A moment hierarchy for spins 3/2 on a ring of 15

All 15 sites have spin s = 3/2. H = Σ J Sᵢ·Sⱼ over 15 bonds:
J = 1 on 1–2, 1–15, 2–3, 3–4, 4–5, 5–6, 6–7, 7–8, 8–9, 9–10, 10–11, 11–12, 12–13, 13–14, 14–15
It has 1.1×10⁹ states and 30 site symmetries. Enclose its ground-state energy E₀.

Bounds are rounded outwards (lower ones down, upper ones up), and μ is rounded up. Gaps and percentages come from the printed bounds.

Luttinger–Tisza. The matrix J has det(x − J) = (x + 1)²(x − 2)(x² + x − 1)²(x⁴ − x³ − 4x² + 4x + 1)². Its lowest eigenvalue is about −1.9563 (2-fold), so J + μ ⪰ 0 for μ = 1.957. Then H + ½Σ μSᵢ² is a sum of squares, and E₀ ≥ −½Σ μ s(s+1) = −½(15×1.957×3.75) ≥ −55.041. With s² instead, unentangled states have ⟨H⟩ ≥ −33.025.

Or split H into solvable pieces and their symmetry images, and add up the minima. S(A) sums the spins on the sites A:
  0.5 S₁·S(2,15) ≥ −0.5×(3/2)×(3 + 1) = −3 [15 images]
Pairs in several pieces get their full J: 2×0.5 = 1 on 1–2 (and pairs equivalent by symmetry). So E₀ ≥ −15×3 = −45. Luttinger–Tisza's optimum would make 0.5 S₁·S(2,15) ≈ −3.67, below its minimum.

Matrix-product states of spin 1/2 keeping 10, 30, 100 and 300 multiplets (7 s) certify E₀ ≤ −41.929, −42.002, −42.005 and −42.005. From below, minimize ⟨H⟩ over moments that obey ⟨O†O⟩ ≥ 0 for O in a growing span of operators, and two commutator conditions that any ground state meets. Quadratics are Sᵢ·Sⱼ, Sᵢ×Sⱼ and the symmetric traceless tensors SᵢᵃSⱼᵇ (also with i = j). Gaps are relative to the best trial energy, −42.005:
  the identity and the 15 spins, which is Luttinger–Tisza with the best μ (7 moments, <0.1 s): E₀ ≥ −55.021, gap 31%
  + quadratics on the 15 bonds (40 moments, <0.1 s): E₀ ≥ −43.238, gap 2.9%
  + quadratics on 30 pairs within distance 2 (81 moments, <0.1 s): E₀ ≥ −43.080, gap 2.6%
  + quadratics on all 105 pairs (231 moments, 0.3 s): E₀ ≥ −42.642, gap 1.5%
  + ⟨[H, Sᵢ·Sⱼ×Sₖ]⟩ = 0 (231 moments, 0.2 s): E₀ ≥ −42.630, gap 1.5%
  + ⟨[O†, [H, O]]⟩ ≥ 0 (231 moments, 0.6 s): E₀ ≥ −42.565, gap 1.3%
  + Sᵢ(Sⱼ·Sₖ) and Sᵢ·Sⱼ×Sₖ on connected sites (351 moments, 0.7 s): E₀ ≥ −42.400, gap 0.94%
So −2.8267 ≤ E₀/15 ≤ −2.8003. Entanglement gains at least −33.025 + 42.005 = 8.98, and the enclosure's width, 0.395, is 4.4% of that.

The quadratics gain 12.379 in reaching −42.642. That bound falls to −43.326 (6% of the gain lost) without Sᵢ·Sⱼ, falls to −49.582 (56% of the gain lost) without Sᵢ×Sⱼ and falls to −42.655 (under 1% of the gain lost) without the tensors.

Uncertified mean ⟨Sᵢ·Sⱼ⟩ in the last relaxation (trial state in brackets):
  distance 1: −2.83 (−2.80) on 15 pairs like 1–2
  distance 2: 1.78 (1.78) on 15 pairs like 1–3
  distance 3: −1.41 (−1.40) on 15 pairs like 1–4
  distance 4: 1.02 (1.02) on 15 pairs like 1–5
  distance 5: −0.72 (−0.72) on 15 pairs like 1–6
  distance 6: 0.42 (0.42) on 15 pairs like 1–7
  distance 7: −0.14 (−0.14) on 15 pairs like 1–8
The pieces' gap of 7.1% arises as the trial state's unrounded correlations give 0.5 S₁·S(2,15) ≈ −2.80 against −3.

With ⟨H⟩ at most the trial energy, quadratics and commutators certify that in any ground state ⟨Sᵢ·Sⱼ⟩, averaged over the 15 pairs like 1–3, is in [1.59, 1.88], out of [−3.75, 2.25]. Likewise S(S+1) ≤ 4.2, so the total spin is at most 3/2.